Sum-rule bounds on the Van Vleck susceptibility of cis-nitrous acid

cis-Nitrous acid, HONO, is a chain H–O–N–O′ with dihedral angle τ (0° is cis), with z pointing from O to N and H in the yz plane on the +y side. It has O–H = 0.99 Å, O–N = 1.37 Å, O′–N = 1.18 Å, ∠HON = 106°, ∠O′NO = 114° and τ = 0°. Ĥ is the Coulomb Hamiltonian of 8 electrons (16 more are frozen) in 8 orbitals: 1a″² 9a′² 2a″² 10a′² of Hartree–Fock (RHF) in aug-cc-pVDZ, and the 4 virtual combinations spanning their coupled response to a magnetic field along y. Its rounded integrals define a finite-basis problem, not the continuum one. Energies are in Eh, with totals counted from E(RHF) = −204.679 Eh. The Fock levels are 1a″ −0.696 (38% on N), 9a′ −0.612 (51% on O), 2a″ −0.533 (63% on O), 10a′ −0.473 (52% on O′), v₁ 0.118 (59% on N), v₂ 0.590, v₃ 0.845 and v₄ 0.852. Percentages are uncertified weights of orbitals on atoms and, below, of vectors in excitations i → a of the RHF determinant (only the largest are listed).

ψ is the lowest of 900 ¹A′ states (in Cs). An excited state n, at ω above it, has strength s = |⟨n|L_y|ψ⟩|², with the electrons' angular momentum taken about the centre of nuclear charge. Bound ξ_yy = ½Σs/ω in atomic units, from the sums m_k = Σsωᵏ, which are expectation values in ψ, and a sharp floor under ω. Bounds are rounded outwards. Widths are taken from the printed bounds; other table entries, intermediate steps and diagnostics use unrounded values.

L_y takes ψ into 864 excited ¹A″ states, as 35% 2a″ → v₂, 28% 9a′ → v₄ and 18% 1a″ → v₃. The lowest (97% 10a′ → v₁) has ω ≥ Δ = 0.191. Both ψ and Δ come from an untimed diagonalization, and are then verified. The sums are m₀ = 13.1594, m₁ = 11.6575, m₂ = 11.9150 and m₃ = 12.9693. Putting every ω at Δ gives Unsöld's ξ_yy ≤ ½m₀/Δ = 6.5797/0.191 ≈ 34.5. The mean is a₁ = m₁/m₀ = 0.88587, so by convexity ξ_yy ≥ 6.5797/0.88587 ≈ 7.42. With the variance b₁² = m₂/m₀ − a₁² ≈ 0.12067, the worst case is a 2×2 matrix with elements a₁, b₁ and a* that has one level at Δ. That needs a* = 0.191 + 0.12067/(0.88587 − 0.191) ≈ 0.3647, so ξ_yy ≤ 6.5797/(0.88587 − 0.12067/0.3647) ≈ 11.86. From m₃ the true element is a₂ ≈ 0.6345, and 6.5797/(0.88587 − 0.12067/0.6345) ≈ 9.45 is a lower bound again. In general the sums through m_2k fix k Lanczos steps, and ξ_yy = ½m₀/(a₁ − b₁²/(a₂ − b₂²/…)). As the derivatives of 1/ω alternate in sign, this is too low when cut off after a_k (Gauss), and too high when closed by the a* that puts a pole at Δ (Radau):
k | a_k | b_k | a* | ξ_yy ≥ | ≤ | width/middle
1 | 0.8859 | 0.3474 | 0.3647 | 7.42 | 11.86 | 46%
2 | 0.6345 | 0.4226 | 0.8528 | 9.45 | 10.93 | 15%
3 | 1.135 | 0.6310 | 1.604 | 10.39 | 10.84 | 4.2%
4 | 1.845 | 0.6542 | 1.963 | 10.756 | 10.827 | 0.66%
5 | 2.347 | 0.7651 | 1.718 | 10.813 | 10.826 | 0.12%
6 | 2.709 | 1.051 | 1.306 | 10.8203 | 10.8240 | 0.034%
7 | 2.854 | 1.315 | 1.308 | 10.8216 | 10.8233 | 0.016%

The 7 steps take 4 ms. At k = 2, Gauss puts the rounded strengths 4.34 at 0.391 and 8.82 at 1.130, and Radau 1.98 at 0.191, 7.68 at 0.872 and 3.50 at 1.310. The uncertified spectrum's main lines are 1.87 at 0.191 (97% 10a′ → v₁), 2.57 at 0.760 (41% 2a″ → v₂) and 3.31 at 1.130 (77% 9a′ → v₄). Radau's pole at Δ gives 48% of its bound, and the real level 45% of ξ_yy. The upper side has 7.3% of the unrounded slack.

For comparison, coupled Hartree–Fock with all electrons and all of aug-cc-pVDZ gives ξ_yy = 17.1 (uncertified).

Changing O–N from 1.37 Å, with new orbitals:
O–N | Δ | m₀ | a₁ | b₁ | ξ_yy at k = 1 | at k = 7
1.60 Å | 0.186 | 15.04 | 0.8512 | 0.392 | [8.83, 15.57] | [13.3982, 13.4005]
1.80 Å | 0.158 | 16.67 | 0.8654 | 0.429 | [9.63, 19.61] | [16.216, 16.236]
2.20 Å | 0.089 | 19.67 | 0.9455 | 0.442 | [10.4, 29.9] | [25.17, 25.38]

So ξ_yy rises at each step from 1.37 Å to 2.20 Å.